Weighted cluster bounds for the t–J model on the pyrochlore lattice at n = 3/4

Spin-½ electrons move on an infinite three-dimensional lattice with sites A, B, C and D in each cell, and the operators c are projected so that no site is doubly occupied. Each cell's bonds, with the far end's cell offset in brackets, are A–B, A–C, A–D, B–C, B–D, C–D, B–A(1,0,0), C–A(0,1,0), D–A(0,0,1), B–D(1,0,−1), B–C(1,−1,0), C–D(0,1,−1). Each site has six bonds.

  H = Σ_bonds [−t T_ij + J(S_i·S_j − (1/4) n_i n_j)],

with T_ij = Σ_σ (c†_iσ c_jσ + h.c.), n_i = n_i↑ + n_i↓ and S_i the spin at i. Here t = −1 and J = 0.4. There are n = 3/4 electrons per site, or 3 per cell, and e is the ground-state energy per site. How well do clusters of 2 to 10 sites bound e from below?

Bounds are rounded outwards (lower ones down, upper ones up), and a tiny safety margin can shift even round values. Unless stated otherwise, gaps and percentages come from the printed numbers.

Single bonds. First write H as a sum of two-site operators h.
  12 per cell: h = T_12 + 0.4 S_1·S_2 − 0.1 n_1 n_2. With N = 0 to 2 electrons the lowest levels are 0, −1 and −0.4.
A bond holds N = 3/2 on average, and the cheapest mixture has N = 1 and 2, with weights 1/2 and 1/2, so e ≥ 3 × [1/2 × (−1) + 1/2 × (−0.4)] = −2.1000.

Upper bounds come from trial states. Uncorrelated sites, filled at random, have energy −0.16875. A Fermi sea with one fixed spin direction on each site (a net spin of 0.38 per site) gives e ≤ −0.9486. Separate rods holding 17/24 of the bonds, in matrix-product states of bond dimension 120, give e ≤ −0.9345. A gap is the distance from a lower bound to −0.9486, relative to the energy −0.16875 + 0.9486 ≈ 0.7799 gained over the uncorrelated sites.

Anderson's clusters. Averaging a ground state over the lattice's symmetries keeps its energy and gives equivalent terms equal means. All sites are equivalent. So if a cluster operator h has the same total coefficient, for each type of term, as one cell of H − μ Σ n_i, then 4e − 3μ = ⟨h⟩, which is at least the lowest level λ of h over all sectors of particle number and Sᶻ. Each bound has its own best μ, and a cluster's means refer to a mixture of the lowest states of h with the right density. The table gives the lower bound on e when each total is shared equally, and when the shares are optimized. Sites are named by position, so B100 is site B of cell (1,0,0).
row | sites | shape | bonds | largest sector | equal weights | optimized | gap | seconds
(a) | A000 B000 C000 | triangle | 3 | 6 | −1.6501 | −1.6501 | 90% | <0.1
(b) | A000 B000 C000 D000 | complete graph | 6 | 12 | −1.5001 | −1.5001 | 71% | <0.1
(c) | A000 B000 C000 D000 A001 | four triangles, one dangling site | 7 | 30 | −1.4509 | −1.3165 | 47% | 0.1
(d) | A001 B001 C001 D001 D010 A011 | five triangles | 9 | 90 | −1.3838 | −1.2576 | 40% | 0.3
(e) | A011 B011 C011 D011 C101 D110 A111 | eight triangles | 12 | 210 | −1.3265 | −1.2008 | 32% | 0.2
(f) | A011 B011 C011 D011 A012 C101 D110 A111 | eight triangles, one dangling site | 13 | 560 | −1.3871 | −1.1934 | 31% | 2
(g) | A011 B011 C011 D011 D020 A021 C101 D110 A111 | nine triangles | 15 | 1680 | −1.3327 | −1.1848 | 30% | 4
(h) | A011 B011 C011 D011 A101 B101 C101 D101 D110 A111 | twelve triangles | 18 | 4200 | −1.2959 | −1.1676 | 28% | 5
With equal weights (f) and (g) each lose to some smaller cluster. Optimized, (d) with 6 sites beats every equal-weight row.

Number the sites as listed, from 1. Row (c) has bonds 12 13 14 23 24 34 45. Its optimized weights, at μ = 0.82, round to
  h = 4.31(T_12 + T_13 + T_23)/3 + 5.62(T_14 + T_24 + T_34)/3 + 2.07 T_45 + 2.58(S_1·S_2 + S_1·S_3 + S_2·S_3)/3 + 2.54(S_1·S_4 + S_2·S_4 + S_3·S_4)/3 − 0.32 S_4·S_5 − 4.64(n_1 n_2 + n_1 n_3 + n_2 n_3)/3 + 1.97(n_1 n_4 + n_2 n_4 + n_3 n_4)/3 + 1.47 n_4 n_5 + 4.56(n_1 + n_2 + n_3)/3 − 6.14 n_4 − 1.7 n_5.
With 0, 1, 2, … electrons the lowest levels are about 0.00, −7.721, −7.55, −7.724, −7.728, −5.78. The proved minimum gives e ≥ [−7.7279 + 0.82 × 3]/4 ≥ −1.3170. A separate certificate, not shown, has less rounded coefficients, and its own minimum over all particle numbers gives −1.3165.

Row (d) has bonds 12 13 14 23 24 34 35 36 56. Its optimized weights, at μ = 0.87, round to
  h = 3.65(T_12 + T_14 + T_24)/3 + 6.26(T_13 + T_23 + T_34)/3 + 2(T_35 + T_36)/2 + 0.09 T_56 + 2.11(S_1·S_2 + S_1·S_4 + S_2·S_4)/3 + 2.95(S_1·S_3 + S_2·S_3 + S_3·S_4)/3 − 0.29(S_3·S_5 + S_3·S_6)/2 + 0.03 S_5·S_6 − 3.87(n_1 n_2 + n_1 n_4 + n_2 n_4)/3 − 2.4(n_1 n_3 + n_2 n_3 + n_3 n_4)/3 + 5.23(n_3 n_5 + n_3 n_6)/2 − 0.16 n_5 n_6 + 6.95(n_1 + n_2 + n_4)/3 − 5.84 n_3 − 4.59(n_5 + n_6)/2.
The levels are about 0.00, −7.31, −7.642, −7.644, −7.645, −7.640, −5.97. The proved minimum gives e ≥ [−7.6452 + 0.87 × 3]/4 = −1.2588. A separate certificate with less rounded coefficients gives −1.2576.

Row (e) has bonds 12 13 14 23 24 25 26 27 34 56 57 67. In its certificate, at μ = 0.92, h is the sum over rows of the coefficient times the average of the operators.
operators | equal share | mean at equal shares (uncertified) | optimized coefficient, rounded
T_ij, total 12:
  T_12, T_23, T_24, T_25, T_26, T_27 | 1/2 | −0.36 | 8.7
  T_13, T_14, T_34, T_56, T_57, T_67 | 1/2 | −0.48 | 3.3
S_i·S_j, total 4.8:
  S_1·S_2, S_2·S_3, S_2·S_4, S_2·S_5, S_2·S_6, S_2·S_7 | 1/2 | 0.07 | 3.03
  S_1·S_3, S_1·S_4, S_3·S_4, S_5·S_6, S_5·S_7, S_6·S_7 | 1/2 | 0.07 | 1.77
n_i n_j, total −1.2:
  n_1 n_2, n_2 n_3, n_2 n_4, n_2 n_5, n_2 n_6, n_2 n_7 | 1/2 | 0.50 | 2.87
  n_1 n_3, n_1 n_4, n_3 n_4, n_5 n_6, n_5 n_7, n_6 n_7 | 1/2 | 0.52 | −4.07
n_i, total −3.68:
  n_1, n_3, n_4, n_5, n_6, n_7 | 6/7 | 0.76 | 2.5
  n_2 | 1/7 | 0.70 | −6.18
The levels are about 0.00, −7.569, −7.26, −7.521, −7.34, −7.563, −7.562, −5.83. The proved minimum gives e ≥ [−7.5686 + 0.92 × 3]/4 ≥ −1.2022. A separate certificate with less rounded coefficients gives −1.2008. Equal weights let ⟨T_12⟩ exceed ⟨T_13⟩ by 0.12, and the optimum brings both to about −0.35.

Reweighting (e) gains 0.1257, or 33% of its gap at equal weights. By the unrounded bounds of separate runs, reweighting only T_ij gives 22% of that gain, only n_i gives 3%, only n_i n_j gives under 1% and only S_i·S_j gives under 1%. Reweighting all but T_ij gives 57%, all but n_i gives 71%, all but n_i n_j gives 86% and all but S_i·S_j gives 91%.

The gap 0.2522 of (e) splits among the terms of H by the difference of their uncertified means:
term | coefficient per site | mean in the bound | in the best trial state | part of the gap
T_ij | 3 | −0.35223 | −0.31623 | 0.108
S_i·S_j | 1.2 | 0.01230 | 0.13437 | 0.146
n_i n_j | −0.3 | 0.52934 | 0.53750 | −0.002

Result: −1.1676 ≤ e ≤ −0.9486, a gap of 28%. The lower bound comes from row (h), by a separate certificate that is not shown.